A polyomino of 13 squares in the magnetic field B = 1.5

· ■ ■ ·
■ ■ ■ ■
■ ■ ■ ■
■ ■ ■ ·

These unit squares have the origin at the picture's lower left corner. Bound the lowest eigenvalue λ₁ of the continuum (−i∇ − A)², with curl A = B and hard walls.

Bounds, including that on |A|, are rounded outwards (lower ones down, upper ones up). Percentages come from the printed bounds.

The flux is 1.5×13/2π = 3.10 quanta. Take A = B(−0.5y + 0.9, 0.5x − 0.9).

hull corner | A/B | squared
(3, 4) | (−1.1, 0.6) | 1.57
(1, 4) | (−1.1, −0.4) | 1.37
(0, 3) | (−0.6, −0.9) | 1.17
(0, 0) | (0.9, −0.9) | 1.62
(3, 0) | (0.9, 0.6) | 1.17
(4, 1) | (0.4, 1.1) | 1.37
(4, 3) | (−0.6, 1.1) | 1.57

So |A| ≤ 1.28B, and by the triangle inequality no √λₙ moves faster than 1.28 per unit of B. If the bound so carried for level n exceeds Ritz value n − 1, Lehmann–Goerisch restores tight lower bounds below n. Each step thus spends at least one level. At B = 0, where Lehmann–Goerisch starts the chain from Liu's bound on a higher level, 1.6521 ≤ λ₁ ≤ 1.6523. Each row carries one bound to the next field, checks it against the Ritz value below it, and encloses λ₁ there.

at the old B | new B | carried bound | Ritz | λ₁
λ₁₈ ≥ 22.92 | 0.15 | (√22.92 − 0.192)² ≥ 21.11 | λ₁₇ ≤ 20.96 | 1.656 to 1.657
λ₁₇ ≥ 20.87 | 0.18 | (√20.87 − 0.0384)² ≥ 20.52 | λ₁₆ ≤ 20.32 | 1.658 to 1.659
λ₁₆ ≥ 20.21 | 0.24 | (√20.21 − 0.0768)² ≥ 19.52 | λ₁₅ ≤ 19.45 | 1.663 to 1.664
λ₁₅ ≥ 19.36 | 0.41 | (√19.36 − 0.2176)² ≥ 17.49 | λ₁₄ ≤ 17.36 | 1.684 to 1.685
λ₁₃ ≥ 17.06 | 0.56 | (√17.06 − 0.192)² ≥ 15.51 | λ₁₂ ≤ 15.37 | 1.711 to 1.712
λ₁₂ ≥ 15.32 | 0.62 | (√15.32 − 0.0768)² ≥ 14.72 | λ₁₁ ≤ 14.64 | 1.724 to 1.726
λ₁₁ ≥ 14.56 | 0.74 | (√14.56 − 0.1536)² ≥ 13.41 | λ₁₀ ≤ 13.35 | 1.755 to 1.756
λ₁₀ ≥ 13.25 | 0.85 | (√13.25 − 0.1408)² ≥ 12.24 | λ₉ ≤ 12.13 | 1.788 to 1.789
λ₉ ≥ 12.10 | 0.96 | (√12.10 − 0.1408)² ≥ 11.14 | λ₈ ≤ 11.01 | 1.824 to 1.826
λ₈ ≥ 10.96 | 1.05 | (√10.96 − 0.1152)² ≥ 10.21 | λ₇ ≤ 10.11 | 1.858 to 1.859
λ₇ ≥ 10.03 | 1.23 | (√10.03 − 0.2304)² ≥ 8.623 | λ₆ ≤ 8.584 | 1.932 to 1.934
λ₆ ≥ 8.549 | 1.4 | (√8.549 − 0.2176)² ≥ 7.323 | λ₅ ≤ 7.283 | 2.013 to 2.014
λ₅ ≥ 7.217 | 1.5 | (√7.217 − 0.128)² ≥ 6.545 | λ₄ ≤ 6.064 | 2.06451 to 2.06469

After 13 steps with 1481 quintic functions (3.3 s), 2.06451 ≤ λ₁ ≤ 2.06469, a width of 0.044% of the magnetic shift, which is about 2.06469 − 1.6521 = 0.41259. Also 3.236 ≤ λ₂ ≤ 3.238 and 4.951 ≤ λ₃ ≤ 4.953. The Landau bound λ₁ ≥ B reaches 73% of λ₁, and the diamagnetic bound, which is the field-free 1.6521, reaches 80%. Uncertified, the field-free state has the position covariance C ≈ [0.410, 0.068; 0.068, 0.410], so its shift B² det C/tr C ≈ 0.449 in the best linear gauge is 1.09 times the true one.